Raising a lower bound with cutting planes, one fixed square at a time: two C–O σ bonds and two lone pairs of dimethoxymethane with its C3–O4 bond stretched to 3.30 Å

Dimethoxymethane (C₃H₈O₂, SMILES COCOC, with its heavy atoms numbered from the left), with its C3–O4 bond stretched from 1.38 to 3.30 Å. Bond lengths in Å: O4–C5 1.42. We keep 8 electrons in 6 localized RHF/6-31G* orbitals, and freeze the other 34. Filled in the mean field: 1 = σ(O4–C5), 2 = s(O4), 3 = p(O4), 4 = σ(C3–O4). Empty: 5 = σ*(C3–O4), 6 = σ*(O4–C5).

Let a_p and b_p remove an up and a down electron from orbital p, and E_pq = a_p†a_q + b_p†b_q. Then H = Σ h_pq E_pq + ½ Σ (pq|rs) (E_pq E_rs − δ_qr E_ps) is defined by these rounded integrals, with h_pq = h_qp and (pq|rs) = (qp|rs) = (rs|pq). Any others are set to zero. That can drop small repulsion integrals, apart from their mean field, which we add to h. With that and the rounding, this H is only a model of the active space. Energies are in millihartree.
h11 = −4899, h22 = −5150, h33 = −4722, h44 = −3636, h55 = −2483, h66 = −3477, h12 = −405, h14 = −66, h15 = −58, h16 = −935, h24 = −29, h25 = 23, h26 = −18, h45 = 1354, h46 = −34, h56 = −28
(11|11) = 820, (11|22) = 559, (11|33) = 636, (11|44) = 468, (11|55) = 308, (11|66) = 692, (22|22) = 863, (22|33) = 727, (22|44) = 528, (22|55) = 352, (22|66) = 514, (33|33) = 765, (33|44) = 504, (33|55) = 335, (33|66) = 553, (44|44) = 461, (44|55) = 381, (44|66) = 412, (55|55) = 447, (55|66) = 280, (66|66) = 653
(12|12) = 25, (13|13) = 56, (14|14) = 36, (15|15) = 15, (16|16) = 180, (23|23) = 122, (24|24) = 76, (25|25) = 40, (26|26) = 43, (34|34) = 24, (35|35) = 12, (36|36) = 26, (45|45) = 187, (46|46) = 16, (56|56) = 9
(11|12) = 46, (11|14) = 9, (11|15) = 12, (11|16) = 96, (11|24) = −6, (11|25) = 4, (11|26) = 64, (11|45) = −202, (11|46) = 10, (11|56) = 5, (22|12) = −9, (22|15) = 13, (22|16) = 173, (22|24) = −11, (22|26) = −62, (22|45) = −240, (22|56) = 12, (33|12) = 39, (33|14) = 9, (33|15) = 9, (33|16) = 173, (33|25) = −3, (33|26) = 7, (33|45) = −225, (33|46) = 6, (33|56) = 7, (44|12) = 24, (44|14) = 12, (44|16) = 110, (44|24) = 14, (44|25) = −11, (44|26) = 2, (44|45) = −112, (44|46) = 5, (44|56) = 2, (55|12) = 11, (55|14) = 4, (55|15) = −5, (55|16) = 63, (55|24) = 11, (55|25) = −10, (55|26) = −2, (55|45) = 44, (55|56) = 2, (66|12) = 22, (66|14) = 6, (66|15) = 10, (66|16) = 35, (66|24) = −4, (66|25) = 2, (66|26) = 50, (66|45) = −169, (66|46) = 8, (66|56) = 4
(12|15) = 2, (12|16) = 30, (12|24) = −4, (12|25) = 4, (12|26) = 25, (12|45) = −17, (13|23) = 48, (13|34) = 3, (13|36) = 30, (14|15) = −22, (14|16) = 6, (14|24) = 29, (14|25) = −21, (14|45) = −5, (14|46) = 18, (14|56) = −15, (15|16) = 2, (15|24) = −20, (15|25) = 14, (15|45) = −7, (15|46) = −13, (15|56) = 10, (16|26) = −12, (16|45) = −73, (16|46) = 2, (16|56) = 4, (23|34) = 4, (23|35) = −2, (23|36) = 23, (24|25) = −55, (24|26) = −4, (24|45) = 3, (24|46) = 13, (24|56) = −11, (25|26) = 5, (25|46) = −9, (25|56) = 8, (26|45) = −4, (34|35) = −17, (34|36) = 2, (45|46) = −5, (45|56) = −3, (46|56) = −11

E₀ is the lowest energy of this finite-basis H for 8 electrons with total spin 0. ⟨H⟩ is linear in the moments γ_pq = ⟨E_pq⟩ and Γ(pq|rs) = ⟨E_pq E_rs⟩ − δ_qr γ_ps, the spin-free one- and two-electron reduced density matrices (RDMs). As H is real, we can take the state to be real, with γ_pq = γ_qp and Γ(pq|rs) = Γ(rs|pq) = Γ(qp|sr). Minimizing ⟨H⟩ over all values of the moments that meet a chosen set of necessary conditions is a semidefinite program, and gives a lower bound (the variational 2-RDM method, or bootstrap).

Our operators are the excitations E_pq, the triplet excitations M_pq = √6 b_p†a_q, the singlet pairs S_pq = b_q a_p + b_p a_q, the triplet pairs T_pq = √6 a_q a_p, the hole pairs S† and T†, and c_p = √2 a_p and c†. The square roots only clear fractions. Averaging a state over all directions of its spin leaves γ and Γ unchanged, so we always do so, for trial states too. Then γ and Γ determine the averages of our operators' products, through ⟨a_p†a_q⟩ = γ_pq/2, ⟨a_p†b_r†b_s a_q⟩ = [2Γ(pq|rs) + Γ(ps|rq)]/6 and ⟨a_p†a_r†a_s a_q⟩ = [Γ(pq|rs) − Γ(ps|rq)]/6, and the same with a and b exchanged.

The N-representability conditions that we impose are:
- Sum rules, two for the number of electrons and one for the total spin: Σ γ_pp = 8, Σ_r Γ(pq|rr) = 7γ_pq and Σ_r Γ(pr|rq) = −2γ_pq.
- The square O†O has ⟨O†O⟩ ≥ 0 for every real combination O of the operators in a chosen basis, so that their moment matrix ⟨A†B⟩ is positive semidefinite. It has a block for each type of operator, and the constant 1 counts as type E. Complete blocks give the P (S, T), Q (S†, T†) and G (E, M) conditions.

For a cubic operator O, the three-body terms cancel in the anticommutator {O†, O} = O†O + OO†, which we take as its square. So ⟨{O†, O}⟩ ≥ 0 is one more condition on the same moments (Erdahl). Cubic operators in the basis get blocks of their own, with entries ⟨{A†, B}⟩. The blocks Ec and Ma hold the products E_pq c_r (spin 1/2) and M_pq a_r (spin 3/2), and if complete they give the T2 condition. Sc and Ta hold S_pq c_r (spin 1/2) and T_pq a_r (spin 3/2), and give T1. Not all are independent, as S_pq c_r + S_qr c_p + S_rp c_q = 0.

This H is small enough to diagonalize, so we do that first. To make a trial state, we take the main kets of the exact lowest state, and optimize and round their amplitudes. This trial state, which we don't normalize, gives an upper bound. In its kets, pq creates the singlet pair a_p†b_q† + a_q†b_p†, and pp creates a_p†b_p†.
ψ = 1000|11 22 33 44⟩ − 480|11 22 33 55⟩ + 186|11 22 33 45⟩ − 90|22 33 44 66⟩ + 46|22 33 55 66⟩ − 25|11 25 33 44⟩ − 22|12 33 44 66⟩ − 22|14 22 33 56⟩ − 19|11 24 33 55⟩ − 19|11 33 44 66⟩ + 17|11 22 33 56⟩ − 15|11 22 44 66⟩ + 15|16 22 33 45⟩ + 14|16 22 33 44⟩ − 14|16 22 33 55⟩ − 14|22 33 45 66⟩ − 12|11 33 44 55⟩ + 12|15 22 33 44⟩ + 11|12 33 55 66⟩ + 9|11 33 55 66⟩ − 7|14 22 33 55⟩ − 6|11 22 44 55⟩ + 6|11 22 55 66⟩ − 5|11 22 33 66⟩ + 5|11 25 33 46⟩ − 4|11 22 33 46⟩ − 4|12 33 45 66⟩ − 3|11 33 45 66⟩ + 3|12 33 44 55⟩ − 3|15 22 33 66⟩ − 2|11 26 33 45⟩ + 2|11 26 33 55⟩ − 2|11 33 44 56⟩ − 2|16 33 44 55⟩ + 2|24 33 55 66⟩ + 2|25 33 44 66⟩ − |16 25 33 44⟩
Its energy is U ≈ −21011.103, and its correlation energy, counted from its first ket, is 116. The orbitals hold 1.98, 2.00, 2.00, 1.59, 0.41 and 0.02 electrons. By the gap we mean U minus the lower bound, and by a gain or loss a rise or fall of the lower bound. We also use E₀ to judge our progress and decide when to stop.

We start with every linear and quadratic operator in the basis. The bound is then −21013.725.

Instead of enlarging the basis, we now add cutting planes: single conditions ⟨{O†, O}⟩ ≥ 0, in which O has up to 5 terms with fixed coefficients. The most violated cut on a few operators is the lowest eigenvector of their moment matrix at the minimizer. We also try 1 − θ times that matrix plus θ times the trial state's, which favours an O that nearly annihilates ψ. The eigenvectors are scaled and rounded to integers.

If the square averages to −v at the minimizer and to s in ψ, then moving the minimizer a fraction v/(v + s) of the way to ψ satisfies the cut. So its gain has the ceiling gap × v/(v + s). At each step we search the cubic operators for small sets that give a violated cut, and shortlist up to ten by cheap estimates that use ψ. We make their cuts for θ = 0, 0.5, 0.8 and 0.95, and discard any that the minimizer satisfies. We try the rest by solving again, and keep the best. Those that we show or work through are picked afterwards: the winner, and a random sample that favours cuts from the same set. Choices are made before rounding, and ties or very near ties are broken arbitrarily. Gains, losses and computed bounds follow from the rounded gaps, so a very small gain or loss shows as zero. Moments, matrix entries, weights and other diagnostics are each rounded from unrounded values, so they can disagree in the last digits, or show as zero when small. Numbers are computed in floating point unless they are called proved. Proved bounds are rounded outwards, and the windows between them come from the printed numbers, as do percentages. By the minimizer we mean the optimal moments, taken near their analytic centre if they aren't unique.

The dual solution is a certificate: it writes ⟨H⟩ as the bound plus nonnegative terms, such as weighted squares. A term's slack is its value in ψ, so the slacks add up to the gap and show where the bound, or ψ, falls short. In a tight certificate, an operator's square can therefore have a large weight only if the operator nearly annihilates ψ. A certificate's split into squares isn't unique, so squares that we quote in different places can come from different splits.

Step 1. The gap is 2.622. We try 26 cuts, and show 7.
The minimizer has Γ(14|56) = 0.069 (0.047 in ψ; coefficient −30 in ⟨H⟩, counting every term with this moment) and Γ(66|66) = 0.023 (0.019 in ψ). For A = M61a6, B = M54a6 and C = M45a6,
⟨{A†, A}⟩ = 3γ66 − Γ(11|66) − 2Γ(16|61) − 3Γ(66|66) = 0.0025
⟨{A†, B}⟩ = −2Γ(14|56) − Γ(16|54) = −0.093, ⟨{B†, B}⟩ = 3γ55 − 2Γ(44|55) + Γ(44|66) − Γ(45|54) − Γ(46|64) − 2Γ(55|66) − Γ(56|65) = 1.078
⟨{A†, C}⟩ = −2Γ(15|46) − Γ(16|45) = −0.169, ⟨{B†, C}⟩ = −3Γ(45|45) = 2.196, ⟨{C†, C}⟩ = 3γ44 − 2Γ(44|55) − 2Γ(44|66) − Γ(45|54) − Γ(46|64) + Γ(55|66) − Γ(56|65) = 4.57
In ψ, these entries are 0.00617; −0.0565, 1.0944; −0.1044, 2.205, 4.56.
θ | O | ⟨{O†, O}⟩ | in ψ | ceiling | gain
0 | 13A + 5B − 2C | −1.6 | 0.63 | 1.88 | 0.270
0.5 | 15A + 5B − 2C | −1.9 | 0.68 | 1.93 | 0.288
0.8 | 17A + 5B − 2C | −2.3 | 0.78 | 1.96 | 0.282
0.95 | 19A + 5B − 2C | −2.6 | 0.93 | 1.93 | 0.260
0.8 | 25 M61a6 + 8 M54a6 − 3 M45a6 − 2 M51a5 + M41a5 | −6.3 | 2.1 | 1.97 | 0.344
0.8 | 26 S14c6 − 17 S56c1 − 2 S11c5 − S16c4 + S66c5 | −7.8 | 3.8 | 1.76 | 0.198
0 | 14 S56c4 − 9 S45c6 − 8 S55c1 − 3 S44c1 − 3 S55c6 | −4.5 | 1.7 | 1.90 | 0.197
We keep the square of 25 M61a6 + 8 M54a6 − 3 M45a6 − 2 M51a5 + M41a5. To see why M54a6 and M45a6 go together, note that (M54a6)†|11 22 33 55⟩ = −(M45a6)†|11 22 33 44⟩. These kets have amplitudes −480 and 1000 in ψ, so they cancel in the adjoint of M54a6 − 0.48 M45a6. Its square averages to 0.028 in ψ, against 1.1 for M54a6 alone.

Step 2. The gap is 2.278. We try 19 cuts, and show 4.
Terms with most slack, taking at most one from each block: the square of E55 + 0.87 E45 − 0.73 E16 − 1.06 + … with weight 125 has 0.5; the square of S14† + 0.8 S24† − 0.43 S22† − 0.25 S12† + … with weight 78 has 0.22; the square of M61a6 + 0.32 M54a6 − 0.12 M45a6 − 0.08 M51a5 + … with weight 59 has 0.20.
The minimizer has Γ(35|53) = −0.4105 (−0.4124 in ψ; coefficient 12 in ⟨H⟩) and Γ(34|53) = −0.1454 (−0.1469 in ψ; coefficient −34 in ⟨H⟩). For A = M33a5 and B = M33a4,
⟨{A†, A}⟩ = 3γ33 − 3Γ(33|33) − Γ(33|55) − 2Γ(35|53) = −0.0008
⟨{A†, B}⟩ = −Γ(33|45) − 2Γ(34|53) = −0.0030, ⟨{B†, B}⟩ = 3γ33 − 3Γ(33|33) − Γ(33|44) − 2Γ(34|43) = 0.002
In ψ, these entries are 0; 0, 0.
θ | O | ⟨{O†, O}⟩ | in ψ | ceiling | gain
0 | 2A + B | −0.013 | 0 | 2.28 | 0.047
0.95 | 23 E46c1 − 5 E56c1 + E45c1 | −1.3 | 1.3 | 1.14 | 0.007
0.95 | 25 M65a6 − 15 M54a5 + 12 M41a6 − 2 M44a6 − M14a6 | −4.5 | 1.9 | 1.60 | 0.019
0 | 29 S45c6 + 8 S55c1 + 8 S55c6 + 5 S44c6 + 3 S44c1 | −3.5 | 3.7 | 1.11 | 0.050
We keep the square of 29 S45c6 + 8 S55c1 + 8 S55c6 + 5 S44c6 + 3 S44c1. Note that (S45c6)†|11 22 33 45⟩ = −(S55c6)†|11 22 33 44⟩. These kets have amplitudes 186 and 1000 in ψ, so they cancel in the adjoint of S45c6 + 0.19 S55c6. Its square averages to 0.0077 in ψ, against 0.22 for S45c6 alone.

Step 3. The gap is 2.228. We try 20 cuts, and show 4.
Slack in each block or other part of the certificate, leaving out any that rounds to zero: E 0.75, M 0.25, S 0.14, S† 0.56, T† 0.25, cuts 0.28.
The minimizer has Γ(35|53) = −0.4090 (−0.4124 in ψ; coefficient 12 in ⟨H⟩) and Γ(34|53) = −0.1446 (−0.1469 in ψ; coefficient −34 in ⟨H⟩). For A = M33a5 and B = M33a4,
⟨{A†, A}⟩ = 3γ33 − 3Γ(33|33) − Γ(33|55) − 2Γ(35|53) = −0.0008
⟨{A†, B}⟩ = −Γ(33|45) − 2Γ(34|53) = −0.0037, ⟨{B†, B}⟩ = 3γ33 − 3Γ(33|33) − Γ(33|44) − 2Γ(34|43) = 0.003
In ψ, these entries are 0; 0, 0.
θ | O | ⟨{O†, O}⟩ | in ψ | ceiling | gain
0 | 2A + B | −0.015 | 0 | 2.23 | 0.065
0.5 | 2 M11a4 − 2 M33a4 − M11a5 + M51a6 + M54a5 | −0.050 | 0.033 | 1.34 | 0.036
0.5 | 14 M65a6 + 8 M41a6 + 8 M64a6 − M14a6 | −2.0 | 1.0 | 1.49 | 0.028
0.8 | 32 M65a6 + 21 M44a5 + 18 M41a6 + 16 M64a6 + M45a6 | −16 | 3.4 | 1.84 | 0.040
We keep the square of 2 M33a5 + M33a4.

Step 4. The gap is 2.163. We try 24 cuts, and show 8.
The minimizer has Γ(46|65) = 0.005 (0.000 in ψ; coefficient −22 in ⟨H⟩) and Γ(46|64) = −0.0214 (−0.0183 in ψ; coefficient 16 in ⟨H⟩). For A = M65a6, B = M44a5 and C = M54a5,
⟨{A†, A}⟩ = 3γ66 − Γ(55|66) − 2Γ(56|65) − 3Γ(66|66) = 0.0035
⟨{A†, B}⟩ = Γ(44|66) + 2Γ(46|64) = −0.0051, ⟨{B†, B}⟩ = 3γ44 − 3Γ(44|44) − Γ(44|55) − 2Γ(45|54) = 0.006
⟨{A†, C}⟩ = Γ(45|66) + 2Γ(46|65) = 0.0096, ⟨{B†, C}⟩ = 3γ45 − 3Γ(44|45) − 3Γ(45|55) = 0.0056, ⟨{C†, C}⟩ = 3γ55 − Γ(44|55) − 2Γ(45|54) − 3Γ(55|55) = 0.012
In ψ, these entries are 0.00439; −0.00261, 0.0066; 0.00244, 0.00149, 0.0095.
θ | O | ⟨{O†, O}⟩ | in ψ | ceiling | gain
0 | 3A + 2B − 2C | −0.12 | 0.031 | 1.72 | 0.026
0.5 | 2A + B − C | −0.038 | 0.010 | 1.71 | 0.022
0.95 | 3A + 2B − C | −0.074 | 0.023 | 1.65 | 0.017
0.5 | 15 E46c1 − 7 E56c1 + E41c1 | −1.3 | 1.2 | 1.12 | 0.021
0.8 | 3 E46c1 − E56c1 | −0.035 | 0.034 | 1.10 | 0.014
0.5 | 25 M65a6 + 19 M44a5 − 12 M54a5 + 10 M64a6 + M45a6 | −14 | 2.8 | 1.80 | 0.050
0 | 22 M65a6 + 19 M44a5 + 17 M64a6 + M45a6 | −10 | 3.8 | 1.57 | 0.031
0.95 | 16 S46c1 − 5 S56c1 − 4 S46c2 + S45c1 | −1.4 | 0.57 | 1.54 | 0.022
We keep the square of 25 M65a6 + 19 M44a5 − 12 M54a5 + 10 M64a6 + M45a6.

Step 5. The gap is 2.113. We try 23 cuts, and show 9.
The minimizer has Γ(44|66) = 0.0368 (0.0339 in ψ) and Γ(15|64) = 0.0019 (−0.0001 in ψ; coefficient −26 in ⟨H⟩). For A = M41a6, B = M65a6 and C = M41a4,
⟨{A†, A}⟩ = 3γ44 − 2Γ(11|44) + Γ(11|66) − Γ(14|41) − Γ(16|61) − 2Γ(44|66) − Γ(46|64) = 0.00242
⟨{A†, B}⟩ = −Γ(14|65) − 2Γ(15|64) = −0.00538, ⟨{B†, B}⟩ = 3γ66 − Γ(55|66) − 2Γ(56|65) − 3Γ(66|66) = 0.0073
⟨{A†, C}⟩ = Γ(11|46) − Γ(14|61) − 3Γ(44|46) = 0.01957, ⟨{B†, C}⟩ = 0, ⟨{C†, C}⟩ = 3γ44 − Γ(11|44) − 2Γ(14|41) − 3Γ(44|44) = 0.165
In ψ, these entries are 0.0034; −0.00005, 0.0044; 0.0153, 0, 0.162.
θ | O | ⟨{O†, O}⟩ | in ψ | ceiling | gain
0 | 7A + 4B − C | −0.17 | 0.18 | 1.03 | 0.010
0.5 | 8A + 4B − C | −0.22 | 0.20 | 1.11 | 0.012
0.8 | 8A + 2B − C | −0.14 | 0.15 | 1.02 | 0.012
0.95 | 9A − C + B | −0.081 | 0.17 | 0.68 | 0.005
0.8 | 25 M41a6 + 7 M11a5 + 4 M64a6 − 3 M41a4 − M14a6 | −3.1 | 1.8 | 1.34 | 0.017
0.5 | 13 M44a6 + 11 M51a5 − 9 M11a6 − 6 M41a5 + 2 M45a6 | −1.3 | 1.9 | 0.86 | 0.021
0.8 | 34 S55c4 − 25 S44c5 + 12 S16c5 − 8 S56c4 − S11c5 | −8.4 | 4.7 | 1.35 | 0.016
0.8 | 14 S15c6 − 12 S55c4 + 10 S44c5 − S44c6 | −1.6 | 0.79 | 1.41 | 0.012
0.5 | 14 S56c4 − 10 S56c1 − 9 S45c6 − 3 S55c6 − 2 S55c1 | −1.6 | 2.2 | 0.89 | 0.032
We keep the square of 14 S56c4 − 10 S56c1 − 9 S45c6 − 3 S55c6 − 2 S55c1. Note that (S56c4)†|11 22 33 45⟩ = 0.5 (S55c6)†|11 22 33 44⟩. These kets have amplitudes 186 and 1000 in ψ, so they cancel in the adjoint of S56c4 − 0.093 S55c6. Its square averages to 0.012 in ψ, against 0.065 for S56c4 alone.

Step 6. The gap is 2.081. We try 19 cuts, and show 7.
The minimizer has Γ(55|66) = 0.016 (0.013 in ψ) and Γ(15|65) = −0.0021 (−0.0002 in ψ; coefficient 20 in ⟨H⟩). For A = M51a6, B = M65a6 and C = M52a6,
⟨{A†, A}⟩ = 3γ55 − 2Γ(11|55) + Γ(11|66) − Γ(15|51) − Γ(16|61) − 2Γ(55|66) − Γ(56|65) = 0.0046
⟨{A†, B}⟩ = −3Γ(15|65) = 0.0062, ⟨{B†, B}⟩ = 3γ66 − Γ(55|66) − 2Γ(56|65) − 3Γ(66|66) = 0.0062
⟨{A†, C}⟩ = −2Γ(12|55) + Γ(12|66) − Γ(15|52) − Γ(16|62) = 0.0143, ⟨{B†, C}⟩ = −3Γ(25|65) = 0.0002, ⟨{C†, C}⟩ = 3γ55 − 2Γ(22|55) + Γ(22|66) − Γ(25|52) − Γ(26|62) − 2Γ(55|66) − Γ(56|65) = 0.046
In ψ, these entries are 0.0056; 0.0006, 0.0044; 0.0124, 0.001, 0.045.
θ | O | ⟨{O†, O}⟩ | in ψ | ceiling | gain
0 | 3A − 2B − C | −0.047 | 0.035 | 1.19 | 0.007
0.8 | 3A − C − B | −0.029 | 0.024 | 1.14 | 0.009
0 | 4 M51a6 + 2 M11a4 − 2 M65a6 − M52a6 | −0.13 | 0.076 | 1.31 | 0.013
0.8 | 5 M65a6 − 2 M11a5 + 2 M41a6 + M64a6 | −0.029 | 0.051 | 0.75 | 0.005
0 | 14 M41a6 + 12 M65a6 + 7 M64a6 − M14a6 | −1.6 | 1.4 | 1.11 | 0.010
0.8 | 39 S55c4 − 30 S44c5 + 12 S16c5 − 10 S56c4 + S66c4 | −10 | 5.8 | 1.32 | 0.014
0 | 27 S45c6 + 19 S45c1 + 9 S55c1 + 8 S55c6 + 7 S44c6 | −2.0 | 2.7 | 0.89 | 0.036
We keep the square of 27 S45c6 + 19 S45c1 + 9 S55c1 + 8 S55c6 + 7 S44c6. Note that S45c1|11 22 33 45⟩ = S55c1|11 22 33 55⟩. These kets have amplitudes 186 and −480 in ψ, so they cancel in S45c1 + 0.39 S55c1. Its square averages to 0.011 in ψ, against 0.22 for S45c1 alone.

Step 7. The gap is 2.045. We try 17 cuts, and show 8.
The minimizer has Γ(11|55) = 0.819 (0.813 in ψ) and Γ(55|66) = 0.0157 (0.0126 in ψ). For A = M51a6, B = M11a4 and C = M52a6,
⟨{A†, A}⟩ = 3γ55 − 2Γ(11|55) + Γ(11|66) − Γ(15|51) − Γ(16|61) − 2Γ(55|66) − Γ(56|65) = 0.00454
⟨{A†, B}⟩ = −Γ(14|65) − 2Γ(15|64) = −0.00549, ⟨{B†, B}⟩ = 3γ11 − 3Γ(11|11) − Γ(11|44) − 2Γ(14|41) = 0.0071
⟨{A†, C}⟩ = −2Γ(12|55) + Γ(12|66) − Γ(15|52) − Γ(16|62) = 0.0150, ⟨{B†, C}⟩ = 0, ⟨{C†, C}⟩ = 3γ55 − 2Γ(22|55) + Γ(22|66) − Γ(25|52) − Γ(26|62) − 2Γ(55|66) − Γ(56|65) = 0.04716
In ψ, these entries are 0.0056; −0.00005, 0.0075; 0.0124, 0, 0.0455.
θ | O | ⟨{O†, O}⟩ | in ψ | ceiling | gain
0 | 3A + 2B − C | −0.039 | 0.051 | 0.89 | 0.011
0.5 | 3A + B − C | −0.028 | 0.029 | 1.00 | 0.016
0.8 | 4A + B − C | −0.037 | 0.043 | 0.95 | 0.014
0.95 | 3A − C | −0.0020 | 0.022 | 0.170 | 0.000
0.5 | 3 M51a6 + M11a4 − M52a6 − M65a6 | −0.057 | 0.031 | 1.32 | 0.014
0.5 | 3 M51a6 − 2 M65a6 − M52a6 | −0.049 | 0.035 | 1.19 | 0.006
0.8 | 37 S55c4 − 28 S44c5 + 11 S16c5 + 4 S45c1 − S55c6 | −8.1 | 3.8 | 1.39 | 0.014
0.5 | 7 S55c4 − 5 S44c5 + 3 S16c5 + S45c6 | −0.29 | 0.26 | 1.08 | 0.009
We keep the square of 3 M51a6 + M11a4 − M52a6. Since M52a6 takes an electron from the nearly empty σ*(O4–C5), and its adjoint puts an electron into the nearly full s(O4), both nearly annihilate ψ, and its square averages to only 0.045 there.

Step 8. The gap is 2.029. We try 23 cuts, and show 8.
The minimizer has Γ(44|66) = 0.038 (0.034 in ψ). For A = M41a6, B = M65a6, C = M51a4 and D = M54a6,
⟨{A†, A}⟩ = 3γ44 − 2Γ(11|44) + Γ(11|66) − Γ(14|41) − Γ(16|61) − 2Γ(44|66) − Γ(46|64) = 0.00166
⟨{A†, B}⟩ = −Γ(14|65) − 2Γ(15|64) = −0.0021, ⟨{B†, B}⟩ = 3γ66 − Γ(55|66) − 2Γ(56|65) − 3Γ(66|66) = 0.006
⟨{A†, C}⟩ = −3Γ(45|46) = −0.094, ⟨{B†, C}⟩ = 0, ⟨{C†, C}⟩ = 3γ55 + Γ(11|44) − 2Γ(11|55) − Γ(14|41) − Γ(15|51) − 2Γ(44|55) − Γ(45|54) = 4.54
⟨{A†, D}⟩ = −3Γ(14|54) = −0.026, ⟨{B†, D}⟩ = −3Γ(45|65) = −0.013, ⟨{C†, D}⟩ = Γ(14|46) + Γ(15|56) − Γ(16|44) + 2Γ(16|55) = −0.03, ⟨{D†, D}⟩ = 3γ55 − 2Γ(44|55) + Γ(44|66) − Γ(45|54) − Γ(46|64) − 2Γ(55|66) − Γ(56|65) = 1.10
In ψ, these entries are 0.0034; −0.00005, 0.0044; −0.0785, 0, 4.56; −0.0262, −0.009, −0.03, 1.09.
θ | O | ⟨{O†, O}⟩ | in ψ | ceiling | gain
0 | 40A + 13B + C + D | −2.9 | 3.1 | 0.98 | 0.007
0.5 | 40A + 11B + C + D | −2.8 | 2.9 | 1.00 | 0.008
0.8 | 40A + 7B + C + D | −2.4 | 2.7 | 0.95 | 0.009
0.95 | 40A + 5B + C + D | −2.2 | 2.7 | 0.91 | 0.009
0.5 | 40 M41a6 + 8 M11a5 − M14a6 + M51a4 + M54a6 | −3.2 | 3.1 | 1.03 | 0.009
0 | 30 M11a6 + 8 M41a5 − 6 M12a6 − 6 M64a6 − 3 M51a4 | −2.2 | 1.4 | 1.24 | 0.036
0 | 33 M11a6 − 10 M51a5 − 6 M12a6 + 6 M41a5 + M54a6 | −1.5 | 3.2 | 0.65 | 0.010
0.5 | 10 M44a5 − 7 M54a5 + 6 M64a6 + 2 M55a6 − M61a5 | −0.68 | 0.67 | 1.02 | 0.052
We keep the square of 10 M44a5 − 7 M54a5 + 6 M64a6 + 2 M55a6 − M61a5.

Step 9. The gap is 1.977. We try 17 cuts, and show 6.
The minimizer has Γ(44|66) = 0.038 (0.034 in ψ). For A = M41a6, B = M51a4 and C = M54a6,
⟨{A†, A}⟩ = 3γ44 − 2Γ(11|44) + Γ(11|66) − Γ(14|41) − Γ(16|61) − 2Γ(44|66) − Γ(46|64) = 0.0017
⟨{A†, B}⟩ = −3Γ(45|46) = −0.095, ⟨{B†, B}⟩ = 3γ55 + Γ(11|44) − 2Γ(11|55) − Γ(14|41) − Γ(15|51) − 2Γ(44|55) − Γ(45|54) = 4.54
⟨{A†, C}⟩ = −3Γ(14|54) = −0.026, ⟨{B†, C}⟩ = Γ(14|46) + Γ(15|56) − Γ(16|44) + 2Γ(16|55) = −0.03, ⟨{C†, C}⟩ = 3γ55 − 2Γ(44|55) + Γ(44|66) − Γ(45|54) − Γ(46|64) − 2Γ(55|66) − Γ(56|65) = 1.10
In ψ, these entries are 0.0034; −0.078, 4.56; −0.026, −0.03, 1.09.
θ | O | ⟨{O†, O}⟩ | in ψ | ceiling | gain
0 | 40A + B + C | −1.4 | 2.7 | 0.68 | 0.009
0.95 | 40 M41a6 + 5 M41a4 + 2 M51a5 + M51a4 + M54a6 | −1.1 | 2.5 | 0.60 | 0.004
0.8 | 35 M41a6 + 7 M41a4 + 3 M55a6 + 2 M51a4 | −2.6 | 2.0 | 1.12 | 0.015
0 | 26 M41a6 − 12 M51a5 + 3 M51a4 + 2 M54a6 | −2.5 | 2.9 | 0.92 | 0.011
0 | 40 M41a6 + 3 M55a6 + M51a4 | −1.7 | 2.7 | 0.76 | 0.012
0.5 | 30 M44a5 + 19 M64a6 − 17 M54a5 − 3 M61a5 + M45a6 | −2.4 | 5.9 | 0.57 | 0.028
We keep the square of 30 M44a5 + 19 M64a6 − 17 M54a5 − 3 M61a5 + M45a6. Note that M64a6|14 22 33 56⟩ = M61a5|11 22 33 55⟩ and M64a6|16 22 33 45⟩ = −M61a5|11 22 33 55⟩. In ψ, |14 22 33 56⟩, |16 22 33 45⟩ and |11 22 33 55⟩ have amplitudes −22, 15 and −480, so they cancel in M64a6 − 0.077 M61a5. Its square averages to 0.010 in ψ, against 0.016 for M64a6 alone.

Step 10. The gap is 1.949. We try 16 cuts, and show 5.
The minimizer has Γ(44|66) = 0.038 (0.034 in ψ). For A = M41a6, B = M44a6 and C = M41a5,
⟨{A†, A}⟩ = 3γ44 − 2Γ(11|44) + Γ(11|66) − Γ(14|41) − Γ(16|61) − 2Γ(44|66) − Γ(46|64) = 0.0015
⟨{A†, B}⟩ = −3Γ(14|44) + Γ(14|66) − Γ(16|64) = 0.00774, ⟨{B†, B}⟩ = 3γ44 − 3Γ(44|44) − Γ(44|66) − 2Γ(46|64) = 0.179
⟨{A†, C}⟩ = Γ(11|56) − Γ(15|61) − 2Γ(44|56) − Γ(45|64) = −0.044, ⟨{B†, C}⟩ = Γ(14|56) − Γ(16|54) = 0.101, ⟨{C†, C}⟩ = 3γ44 − 2Γ(11|44) + Γ(11|55) − Γ(14|41) − Γ(15|51) − 2Γ(44|55) − Γ(45|54) = 1.094
In ψ, these entries are 0.0034; 0.0073, 0.173; −0.0386, 0.083, 1.09.
θ | O | ⟨{O†, O}⟩ | in ψ | ceiling | gain
0 | 38A − 3B + 2C | −1.5 | 2.3 | 0.77 | 0.009
0.5 | 24A − 2B + C | −0.59 | 0.85 | 0.80 | 0.008
0.95 | 23A + C − B | −0.52 | 0.78 | 0.78 | 0.008
0 | 30 M11a6 + 8 M41a5 − 7 M64a6 − 6 M12a6 − 3 M51a4 | −1.9 | 1.4 | 1.12 | 0.032
0.5 | 24 M41a6 + 2 M55a6 + M41a5 | −0.64 | 0.87 | 0.83 | 0.010
We keep the square of 30 M11a6 + 8 M41a5 − 7 M64a6 − 6 M12a6 − 3 M51a4. Since M12a6 puts an electron into the nearly full σ(O4–C5), and its adjoint puts an electron into the nearly full s(O4), both nearly annihilate ψ, and its square averages to only 0.056 there.

Step 11. The gap is 1.917. We try 20 cuts, and show 7.
The minimizer has Γ(44|66) = 0.039 (0.034 in ψ). For A = M41a6, B = M55a6 and C = M41a5,
⟨{A†, A}⟩ = 3γ44 − 2Γ(11|44) + Γ(11|66) − Γ(14|41) − Γ(16|61) − 2Γ(44|66) − Γ(46|64) = 0.00166
⟨{A†, B}⟩ = −Γ(14|55) − 2Γ(15|54) = −0.0128, ⟨{B†, B}⟩ = 3γ55 − 3Γ(55|55) − Γ(55|66) − 2Γ(56|65) = 0.174
⟨{A†, C}⟩ = Γ(11|56) − Γ(15|61) − 2Γ(44|56) − Γ(45|64) = −0.0404, ⟨{B†, C}⟩ = Γ(14|56) + 2Γ(16|54) = −0.03, ⟨{C†, C}⟩ = 3γ44 − 2Γ(11|44) + Γ(11|55) − Γ(14|41) − Γ(15|51) − 2Γ(44|55) − Γ(45|54) = 1.09
In ψ, these entries are 0.0034; −0.0091, 0.164; −0.0386, −0.027, 1.09.
θ | O | ⟨{O†, O}⟩ | in ψ | ceiling | gain
0 | 23A + 2B + C | −0.49 | 0.82 | 0.72 | 0.007
0.8 | 24A + 2B + C | −0.55 | 0.87 | 0.74 | 0.007
0.95 | 25A + 2B + C | −0.60 | 0.92 | 0.76 | 0.007
0.5 | 6 M41a6 + 6 M51a6 − 2 M52a6 + M11a4 + M51a5 | −0.14 | 0.15 | 0.93 | 0.032
0.5 | 7 M41a6 + 7 M51a6 − 2 M52a6 + M51a5 | −0.15 | 0.19 | 0.85 | 0.029
0 | 13 M61a6 + 3 M44a5 − 2 M54a5 + 2 M64a6 + M54a6 | −0.16 | 0.46 | 0.49 | 0.014
0.5 | 17 S45c6 + 8 S45c1 + 4 S55c1 + 4 S55c6 + 2 S44c6 | −0.066 | 0.68 | 0.170 | 0.002
We keep the square of 6 M41a6 + 6 M51a6 − 2 M52a6 + M11a4 + M51a5.

Steps 12 and 13, showing only what we keep:
step | gap | θ | O | ⟨{O†, O}⟩ | in ψ | ceiling | gain
12 | 1.885 | 0.95 | 39 M51a6 − 11 M52a6 + 2 M11a5 − 2 M64a6 + M61a5 | −3.0 | 3.5 | 0.87 | 0.016
13 | 1.869 | 0.95 | 25 M41a6 + 2 M55a6 + M41a5 | −0.58 | 0.92 | 0.72 | 0.009

With 13 cuts, the bound is −21012.963 and the gap is 1.860. We stop here, because our limited search finds no candidate that gains much, though a wider one might. These are the cuts' weights in the final certificate, and what each is now worth:
step | gain when added | weight now | loss if removed now
1 | 0.344 | 0 | 0.000
2 | 0.050 | 0.010 | 0.005
3 | 0.065 | 12 | 0.094
4 | 0.050 | 0 | 0.000
5 | 0.032 | 0 | 0.000
6 | 0.036 | 0.033 | 0.042
7 | 0.016 | 0.35 | 0.001
8 | 0.052 | 0.023 | 0.000
9 | 0.028 | 0.026 | 0.049
10 | 0.032 | 0.032 | 0.035
11 | 0.032 | 0.45 | 0.030
12 | 0.016 | 0.014 | 0.025
13 | 0.009 | 0.033 | 0.009
Putting the cuts' terms into the basis instead (29 more operators), so that the solver can choose the coefficients, leaves a gap of 1.546.

Completing every cubic block would leave a gap of 0.105.

The sum-of-squares certificate for the conditions that we chose, rounded to rational numbers and verified in exact arithmetic, proves E₀ ≥ −21012.964.

With the trial state, we have proved −21012.964 ≤ E₀ ≤ −21011.103, a window of 1.861, or 1.6% of ψ's correlation energy. Our earlier diagonalization gave E₀ ≈ −21011.159, so the lower bound is off by 1.805 and the upper by 0.056.